The first electron miniband of a nonpolar ZnO/MgZnO superlattice with four layers in 8.2 nm

At zero in-plane momentum, an electron's envelope u(z) has H = −(d/dz) p (d/dz) + V, with p = (38.1/m) meV nm² for a relative mass m. These model layers repeat without end:

layer | material | d (nm) | V (meV) | m
1 | Mg0.3Zn0.7O | 0.5 | 420 | 0.3
2 | ZnO | 2.5 | 0 | 0.24
3 | Mg0.3Zn0.7O | 1.2 | 420 | 0.3
4 | ZnO | 4 | 0 | 0.24

Enclose miniband 1 for all Bloch vectors, in meV.

All bounds are rounded outwards (lower ones down, upper ones up). Widths, gaps and percentages come from the printed bounds.

A free (Neumann) cut lets u jump, so it can only lower the levels. A hard (Dirichlet) one forces u = 0, and can only raise them. Neither leaves any dependence on the Bloch vector. Cutting all four interfaces leaves boxes with levels V + p(jπ/d)², from j = 0 if free and j = 1 if hard. Here p ≈ 127, 158.75, 127, 158.75 and pπ²/d² ≈ 5014, 251, 870, 97.9. Rounded outwards, the free levels start 0, 0 and the hard ones 98, 251.

Cutting through the middles of layers 1 and 3 leaves two wells.

between layers | lowest free levels ≥ | lowest hard levels ≤
1 and 3 | 69.7 | 140.7
3 and 1 | 39.2, 169.5 | 67.0, 268.2

Sorted, these put miniband 1 in [39.2, 67.0] and miniband 2 above 69.7, which proves a gap between them.

Each level is certified by a count. A layer's solution with end values u and w gives ⟨H − E⟩ = a(u² + w²) − 2buw, where q = √(|E − V|/p), a = pq cot qd and b = pq/sin qd (hyperbolic if E < V). Adding these forms gives an exact Schur complement, a cyclic matrix in which neighbouring interfaces couple by −b (the last by +b if u is antiperiodic). So the levels below E number Σ ⌊qd/π⌋, over layers with E > V, plus that matrix's negative pivots (Wittrick–Williams).

By Floquet theory the bottom of miniband 1 is the first periodic level. At E = 45.9, with p and q unrounded in the later columns:

layer | E − V | q | qd | a | b
1 | −374.1 | 1.7163 | 0.858 | 313.49 | 225.31
2 | 45.9 | 0.5377 | 1.344 | 19.67 | 87.60
3 | −374.1 | 1.7163 | 2.060 | 225.17 | 56.51
4 | 45.9 | 0.5377 | 2.151 | −55.93 | 102.05

From the interface before layer 1, the diagonal is 257.56, 333.16, 244.84, 169.24 and the corner entry −102.05. These rounded entries have pivots 258, 136, 188, 1.3, of the same signs as the exact ones, so the count is 0 + 0 = 0 and the bottom is above 45.9.

The top of miniband 1 is the first antiperiodic level. At E = 50:

layer | E − V | q | qd | a | b
1 | −370 | 1.7069 | 0.853 | 312.87 | 225.60
2 | 50 | 0.5612 | 1.403 | 15.09 | 90.36
3 | −370 | 1.7069 | 2.048 | 224.10 | 56.86
4 | 50 | 0.5612 | 2.245 | −71.17 | 114.03

From the interface before layer 1, the diagonal is 241.70, 327.96, 239.19, 152.93 and the corner entry 114.03. These rounded entries have pivots 242, 117, 170, −1.1, of the same signs as the exact ones, so the count is 0 + 1 = 1 and the top is below 50.

Bisecting on the same count gives the levels for each choice of cut:

cut at | bottom ≥ | top ≤ | excess over the last row's width | time
every interface | 0 | 98 | 2350% | –
every barrier | 39.2 | 67.0 | 595% | 0.2 s
middle of layer 1 only | 41.1 | 62.3 | 430% | 74 ms on average
middle of layer 2 only | 44.04 | 52.17 | 103% | –
middle of layer 3 only | 45.23 | 51.00 | 44% | –
middle of layer 4 only | 43.7 | 90.6 | 1073% | –
no cut | 45.96 | 49.96 | – | 67 ms

The free cut in layer 1 loses about 4.9 at the bottom. Adding γu² just after it and subtracting γu² just before it changes nothing in the uncut crystal, but makes the bound 44.28 at γ = −30, 45.96 at γ = −61 and 15.13 at γ = −120 meV nm. These γ are chosen from the uncut crystal's edge state, as about half, once and twice its p(du/dz)/u ≈ −60.6 there.

With no cut, the bottom is also at most 45.97 and the top at least 49.95, so the width lies in [3.98, 4.00]. Miniband 2 starts in [95.41, 95.42], so the gap above lies in [45.45, 45.47].